Shooting with a truncated series for a Coulomb-plus-quadratic potential in three dimensions

(a) A particle in three dimensions has H = −∇² + V with V = r²/10 − 16/r (ħ²/2m = 1). E₀ is its lowest energy. Enclose E₀ with a few terms of a Taylor series.
(b) E₀ is its lowest energy with angular momentum ℓ = 1. The rest is as in (a).
(c) E₀ is its lowest energy with angular momentum ℓ = 3. The rest is as in (a).

Bounds are rounded outwards (lower ones down, upper ones up). Gaps and percentages come from the rounded numbers as printed.

(a) The ground state has no node, so work among radial states. Here ∇²ψ = ψ″ + 2ψ′/r, with weight r².

Solve (H − E)Pφ = 0 by a series P = Σcₙrⁿ with c₀ = 1, and cut it off, leaving (H − E)Pφ = Rφ. If P > 0 and R ≥ 0, Barta's inequality gives E₀ ≥ E. If R ≤ 0 up to a first zero of P, then Pφ cut off there is a trial state, and E₀ ≤ E.

With E = −64 and φ = e^(−8r), n(n + 1)cₙ = (16n − 16)cₙ₋₁ + (1/10)cₙ₋₄. So c₁ = 0/2 = 0 and c₂ = 0/6 = 0. Stopping there,
  P = 1 > 0
  R = r²/10 ≥ 0
so E₀ ≥ −64.

With E = −639/10 and φ = e^(−8r), n(n + 1)cₙ = (16n − 16)cₙ₋₁ − (1/10)cₙ₋₂ + (1/10)cₙ₋₄. So c₁ = 0/2 = 0 and c₂ = (−1/10)/6 = −1/60. Stopping there,
  P(10) = 1 − 5/3 < 0
  −R = r⁴/600 − 61r²/600 + 8r/15 = r(r − 5)²(r/600 + 1/60) + 7r²/300 + 7r/60 ≥ 0 up to r = 10
so E₀ ≤ −639/10 = −63.9.

So −64.000 ≤ E₀ ≤ −63.900, a gap of 0.16% of the kinetic energy (64.0). Numerically (uncertified) E₀ ≈ −63.9953. On the same scale the lower bound misses it by 0.0073%, and the upper by 0.15%.

(b) Writing ψ = rYf(r), with Y a spherical harmonic, makes f a radial function in 5 dimensions, with ∇²f = f″ + 4f′/r and weight r⁴.

With E = −16 and φ = e^(−4r), n(n + 3)cₙ = (8n − 8)cₙ₋₁ + (1/10)cₙ₋₄. So c₁ = 0/4 = 0 and c₂ = 0/10 = 0. Stopping there,
  P = 1 > 0
  R = r²/10 ≥ 0
so E₀ ≥ −16.

With E = −159/10 and φ = e^(−4r), n(n + 3)cₙ = (8n − 8)cₙ₋₁ − (1/10)cₙ₋₂ + (1/10)cₙ₋₄. So c₁ = 0/4 = 0, c₂ = (−1/10)/10 = −1/100 and c₃ = (−4/25)/18 = −2/225. Stopping there,
  P(6) = 1 − 9/25 − 48/25 < 0
  −R = r⁵/1125 + r⁴/1000 − r³/1125 + 337r²/3000 = (1/1125)r³(r + 9/16)² + r²(337/3000 − 337r/288000) ≥ 0 up to r = 6
so E₀ ≤ −159/10 = −15.9.

So −16.000 ≤ E₀ ≤ −15.900, a gap of 0.62% of the kinetic energy (16.1). Numerically (uncertified) E₀ ≈ −15.9533. On the same scale the lower bound misses it by 0.29%, and the upper by 0.33%.

(c) Writing ψ = r³Yf(r), with Y a spherical harmonic, makes f a radial function in 9 dimensions, with ∇²f = f″ + 8f′/r and weight r⁸.

With E = −11/3 and φ = e^(−5r/2), n(n + 7)cₙ = (5n − 1)cₙ₋₁ − (31/12)cₙ₋₂ + (1/10)cₙ₋₄. So c₁ = 4/8 = 1/2 and c₂ = (9/2 − 31/12)/18 = 23/216. Stopping there,
  P = 23r²/216 + r/2 + 1 > 0
  R = 23r⁴/2160 + r³/20 − 2269r²/12960 + 43r/216 = r(r − 3/2)²(23r/2160 + 59/720) + 1213r²/25920 + 127r/8640 ≥ 0
so E₀ ≥ −11/3 > −3.667.

With E = −10/3 and φ = e^(−2r), n(n + 7)cₙ = (4n − 4)cₙ₋₁ − (2/3)cₙ₋₂ + (1/10)cₙ₋₄. So c₁ = 0/8 = 0 and c₂ = (−2/3)/18 = −1/27. Stopping there,
  P(7) = 1 − 49/27 < 0
  −R = r⁴/270 − 101r²/810 + 8r/27 = r(r − 3)²(r/270 + 56/3645) + (5/729)r(r − 24/5)² ≥ 0 up to r = 7
so E₀ ≤ −10/3 < −3.333.

With E = −17/5 and φ = e^(−2r), n(n + 7)cₙ = (4n − 4)cₙ₋₁ − (3/5)cₙ₋₂ + (1/10)cₙ₋₄. So c₁ = 0/8 = 0, c₂ = (−3/5)/18 = −1/30, c₃ = (−4/15)/30 = −2/225, c₄ = (−8/75 + 1/50 + 1/10)/44 = 1/3300 and c₅ = (4/825 + 2/375)/60 = 7/41250. Stopping there,
  P(6) = 1 − 6/5 − 48/25 + 108/275 + 9072/6875 < 0
  −R = −7r⁷/412500 − r⁶/33000 + 613r⁵/618750 + r⁴/8250 = r⁵(6 − r)(7r/412500 + 109/825000) + 49r⁵/247500 + r⁴/8250 ≥ 0 up to r = 6
so E₀ ≤ −17/5 = −3.4.

So −3.667 ≤ E₀ ≤ −3.400, a gap of 5.5% of the kinetic energy (4.85). Numerically (uncertified) E₀ ≈ −3.5043. On the same scale the lower bound misses it by 3.4%, and the upper bounds −3.333 and −3.400 by 3.5% and 2.2%.